A waveguide of width 4 with one bulge

x | 0 | 3 | 4 | 7 | 13 | 14 | 17
ceiling | 4 | 3 | 6 | 8 | 7 | 5 | 4
floor | 0 | 0 | 0 | 0 | 0 | 0 | 0

Two hard walls run straight between these heights, and level beyond them. Bound the eigenvalues λₙ of −∇² below the continuum.

Bounds are rounded outwards (lower ones down, upper ones up), and all levels with the potential V are rounded down. Gaps and percentages come from the printed numbers.

The continuum's edge is π²/16 = 0.6168503. A cross-section of width w costs at least V = π²/w², so the lowest level of −f″ + Vf is a lower bound. Trial states f(x) times the local transverse ground state instead see W = V + (π²(a² + ab + b²)/3 + (a − b)²/4)/w², where a and b are the floor's and ceiling's slopes. So every level of −f″ + Wf is an upper bound (Born–Huang).

x | w | a, b | Ww²
0 to 3 | 4 to 3 | 0, −1/3 | 28π²/27 + 1/36 = 10.26
3 to 4 | 3 to 6 | 0, 3 | 4π² + 9/4 = 41.73
4 to 7 | 6 to 8 | 0, 2/3 | 31π²/27 + 1/9 = 11.44
7 to 13 | 8 to 7 | 0, −1/6 | 109π²/108 + 1/144 = 9.968
13 to 14 | 7 to 5 | 0, −2 | 7π²/3 + 1 = 24.03
14 to 17 | 5 to 4 | 0, −1/3 | 28π²/27 + 1/36 = 10.26

At the energy edge − κ², the solution that decays on the left starts with f′/f = κ. By Sturm, a level lies lower exactly if f has a node or ends with f′/f < −κ. In unit steps, integrate with each step's least V at κ = 0.63, and with its largest W at κ = 0.58. The integration carries unrounded values.

to x | w there | least V | f′/f | largest W | f′/f
1 | 11/3 | 0.617 | 0.630 | 0.763 | 0.664
2 | 10/3 | 0.734 | 0.695 | 0.924 | 0.772
3 | 3 | 0.888 | 0.792 | 1.140 | 0.901
4 | 6 | 0.274 | 0.475 | 4.636 | 2.062
5 | 20/3 | 0.222 | 0.324 | 0.318 | 0.691
6 | 22/3 | 0.184 | 0.216 | 0.257 | 0.394
7 | 8 | 0.154 | 0.122 | 0.213 | 0.231
8 | 47/6 | 0.154 | 0.049 | 0.162 | 0.087
9 | 23/3 | 0.161 | −0.011 | 0.170 | −0.025
10 | 15/2 | 0.168 | −0.065 | 0.177 | −0.136
11 | 22/3 | 0.175 | −0.118 | 0.185 | −0.272
12 | 43/6 | 0.184 | −0.176 | 0.194 | −0.502
13 | 7 | 0.192 | −0.247 | 0.203 | −1.201
14 | 5 | 0.201 | −0.354 | 0.961 | −47.2
15 | 14/3 | 0.395 | −0.284 | 0.471 | node
16 | 13/3 | 0.453 | −0.091 | 0.547 | –
17 | 4 | 0.526 | 0.203 | 0.641 | –

The first ends above −0.63 with no node, so no level is below 0.2199. The second has a node, so λ₁ ≤ 0.2805. These and finer steps give these levels, where with V only the first is a bound:

step | levels with V | with W
1 | 0.2226, 0.3760, 0.5678 | 0.2727, 0.5326
1/4 | 0.2309, 0.3973, 0.5953 | 0.2604, 0.4936
1/32 | 0.2337, 0.4046, 0.6032 | 0.2574, 0.4841

Cutting off a lead 1.5 widths down with a Robin wall of coefficient κ leaves a tail that costs at least its threshold minus κ². So λₙ is at least the smaller of that and the cut region's n-th level, which finite elements bound by Lehmann–Goerisch. The same functions, with tails that decay at the rate κ, give upper bounds. Binding is the edge minus the upper bound.

n | κ | lower | upper | binding/edge | gap/binding
1 | 0.6046 | 0.251175 | 0.251176 | 59.3% | 0.00027%
2 | 0.4016 | 0.455469 | 0.455473 | 26.2% | 0.0025%

Neumann cuts at x = 0 and 17 leave level 3 at or above 0.6206, so exactly two levels lie below the edge. Of the binding energies of the first two, in steps of 1/32, V gives 105% and 132%, and W gives 98% and 82%. The stepped V also has one spurious level.